Ising model on the ABC-stacked triangular lattice, with J₁, J₂ and J₄

The infinite ABC-stacked triangular lattice consists of the integer points (x, y, z) with x − y ≡ z mod 3, with metric R² = x² + xy + y² + 4z². Each site has a spin σ = ±1, and H = Σ J σᵢσⱼ, counting each pair once, with couplings labelled by symmetry class.

class | R² | example | pairs per site
1 | 3 | (0,0,0) to (1,1,0) | 3
2 | 5 | (0,0,0) to (1,0,1) | 3
4 | 9 | (0,0,0) to (3,0,0) | 3

Bound the ground-state energy per site, E₀, for (J₁, J₂, J₄) = (3, 1, 1), (−6, 1, 6), (2, 1, −1), (3, −1, −1) and (10, −5, −1).

With spatial averages C = ⟨σᵢσⱼ⟩, the energy per site is E = 3J₁C₁ + 3J₂C₂ + 3J₄C₄. An inequality that holds in every state of a small cluster can be averaged over all the cluster's symmetry images. That makes it a linear constraint on these moments in any configuration, periodic or not. Below, a, b, c, … are the values on a cluster's sites, in order, and brackets give the classes of their pairs. Each step adds a constraint that the last optimum violates, and minimizes E again. The steps were picked from a wider search, with the final certificate known.

For (3, 1, 1), E = 9C₁ + 3C₂ + 3C₄. Term by term, E ≥ −15 at the moments (C₁, C₂, C₄) = (−1, −1, −1).
On the equilateral triangle a (2,−1,0), b (0,0,0), c (1,1,0) [all pairs in class 1], ⟨(a+b+c)²⟩ = 3 + 6C₁ ≥ 1, as the sum is odd, so L₁ = 1 + 3C₁ ≥ 0. It was −2 at the last optimum; now linear programming gives E ≥ −9 at (−1/3, −1, −1).
On the equilateral triangle a (0,0,0), b (3,0,0), c (0,3,0) [all pairs in class 4], (a+b+c)² ≥ 1 gives L₂ = 1 + 3C₄ ≥ 0. It was −2; now E ≥ −7 at (−1/3, −1, −1/3).
On (0,0,0), (1,1,0), (1,0,1) [ab in class 1; ac, bc in 2], (a+b+c)² ≥ 1 gives L₃ = 1 + C₁ + 2C₂ ≥ 0. It was −4/3; now E ≥ −5 at (−1/3, −1/3, −1/3).
The certificate is E + 5 = (5/2)L₁ + L₂ + (3/2)L₃, in which no term is negative. From above, a search of periodic cells suggests σ = −1 only where y ≡ 0 mod 2 (2-site cell). Per cell 4 of 6, 4 of 6 and 4 of 6 pairs are antiparallel, which matches the optimum, so E₀ = −5.
Relative to the ordering energy (a uniformly random configuration’s energy minus this one’s), 5, the gap went 200%, 80%, 40%, 0, and dropping one constraint reopens it to 100% (L₁), 40% (L₂) or 40% (L₃). For general couplings the multipliers are (2J₁ − J₂)/2 on L₁, J₄ on L₂ and 3J₂/2 on L₃. Varying J₄ alone, the proof holds for J₄ ≥ 0. Below 0 the structure is beaten by σ = −1 only where y + 2z ≡ 0, 1 mod 4 (4-site cell), with moments (−1/3, −1/3, 1/3).

For (−6, 1, 6), E = −18C₁ + 3C₂ + 18C₄. With L₁ to L₃, E ≥ −27 at (1, −1, −1/3).
On (0,0,0), (3,0,0), (1,1,0) [ac, bc in 1; ab in 4], (a+b−c)² ≥ 1 gives L₄ = 1 − 2C₁ + C₄ ≥ 0. It was −4/3; now E ≥ −14 at (1/3, −2/3, −1/3).
The certificate is E + 14 = (11/4)L₂ + (3/2)L₃ + (39/4)L₄. Take σ = −1 only where x + 2y + z ≡ 0, 1 mod 4 (4-site cell). Per cell 4 of 12, 10 of 12 and 8 of 12 pairs are antiparallel, which matches the optimum, so E₀ = −14.
Relative to the ordering energy, 14, the gap went 93%, 0, and dropping one constraint reopens it to 39% (L₂), 7.1% (L₃) or 93% (L₄). The simpler choice of σ = −1 only where z ≡ 0 mod 2 (2-site cell) has moments (1, −1, 1), so the certificate's nonzero term is L₂ = 4, and it lies (11/4)·4 = 11 above the lower bound.

For (2, 1, −1), E = 6C₁ + 3C₂ − 3C₄. With L₁ to L₄, E ≥ −6 at (−1/3, −1/3, 1).
On a (2,−1,0), b (0,0,0), c (3,0,0), d (1,1,0), e (1,0,1), f (0,2,1) [ab, ac, ad, bd, cd, ef in 1; ae, be, de, df in 2; bf, ce in a further class 3, with R² = 8; bc in 4; af, cf in a further class 5, with R² = 11], ⟨(a+2b−c+d+2e+f)²⟩ = 12 + 10C₁ + 18C₂ − 4C₄, so L₅ = 6 + 5C₁ + 9C₂ − 2C₄ ≥ 0. It was −2/3; now E ≥ −52/9 at (−1/3, −7/27, 1).
On a (0,0,0), b (1,1,0), c (−1,2,0), d (0,3,0), e (1,0,1), f (0,2,1), add these lines, whose means follow the arrows:
  bc + bd + cd + ef → 4C₁
  2df + ae + be + bf + cf → 6C₂
  −2ad → −2C₄
  ce − af → 0, in class 3
Over 2⁶ states the least sum is −4, so L₆ = 2 + 2C₁ + 3C₂ − C₄ ≥ 0. It was −4/9; now E ≥ −16/3 at (−1/3, −1/9, 1).
The certificate is E + 16/3 = (4/3)L₁ + L₆ + 2(1 − C₄). Take σ = −1 only where 2x + z ≡ 0, 1, 4 mod 6 (6-site cell). Per cell 12 of 18, 10 of 18 and 0 of 18 pairs are antiparallel, which matches the optimum, so E₀ = −16/3.
Relative to the ordering energy, 16/3, the gap went 13%, 8.3%, 0, and dropping one constraint reopens it to 50% (L₁) or 8.3% (L₆). As C₂ = −1/9 − (2/9)L₁ + (1/3)L₆ − (1/3)(1 − C₄), any configuration within ε of E₀ has −1/9 − (1/6)ε ≤ C₂ ≤ −1/9 + (1/3)ε.

For (3, −1, −1), E = 9C₁ − 3C₂ − 3C₄. With L₁ to L₆, E ≥ −9 at (−1/3, 1, 1).
On the sites of L₃, (a+b−c)² ≥ 1 gives L₇ = 1 + C₁ − 2C₂ ≥ 0. It was −4/3; now E ≥ −7 at (−1/3, 1/3, 1).
On the sites of L₅, ⟨(a+2b−c+d−2e−f)²⟩ = 12 + 10C₁ − 18C₂ − 4C₄, so L₈ = 6 + 5C₁ − 9C₂ − 2C₄ ≥ 0. It was −2/3; now E ≥ −61/9 at (−1/3, 7/27, 1).
On the sites of L₆, add:
  bc + bd + cd + ef → 4C₁
  −(ae + be + bf + cf) − 2df → −6C₂
  −2ad → −2C₄
  af − ce → 0, in class 3
Over 2⁶ states the least sum is −4, so L₉ = 2 + 2C₁ − 3C₂ − C₄ ≥ 0. It was −4/9; now E ≥ −19/3 at (−1/3, 1/9, 1).
The certificate is E + 19/3 = (7/3)L₁ + L₉ + 2(1 − C₄). Take σ = +1 only where y ≡ 0 mod 3 (3-site cell). Per cell 6 of 9, 4 of 9 and 0 of 9 pairs are antiparallel, which matches the optimum, so E₀ = −19/3.
Relative to the ordering energy, 19/3, the gap went 42%, 11%, 7.0%, 0, and dropping one constraint reopens it to 42% (L₁) or 7.0% (L₉). For general couplings the multipliers are (3J₁ + 2J₂)/3 on L₁, −J₂ on L₉ and J₂ − 3J₄ on (1 − C₄). Varying J₂ alone, the proof holds for −3 ≤ J₂ ≤ 0. Below −3 the structure is beaten by σ = −1 only where y ≡ 0, 1 mod 4 (4-site cell), with moments (−1/3, 1/3, 1/3). Above 0 it is beaten by σ = −1 only where 2x + z ≡ 0, 1, 4 mod 6 (6-site cell), with moments (−1/3, −1/9, 1).

For (10, −5, −1), E = 30C₁ − 15C₂ − 3C₄. With L₁ to L₉, E ≥ −16 at (−1/3, 1/3, 1/3).
The certificate is E + 16 = 7L₁ + 3L₇ + 3L₉. Take σ = −1 only where y ≡ 0, 1 mod 4 (4-site cell). Per cell 8 of 12, 4 of 12 and 4 of 12 pairs are antiparallel, which matches the optimum, so E₀ = −16.
Relative to the ordering energy, 16, dropping one constraint reopens the gap to 88% (L₁), 8.3% (L₇) or 6.3% (L₉). The simpler choice of σ = +1 only where y ≡ 0 mod 3 (3-site cell) has moments (−1/3, 1/9, 1), so the certificate's nonzero term is L₇ = 4/9, and it lies 3·(4/9) = 4/3 above the lower bound.

The searches whose results were kept took 0.7 s.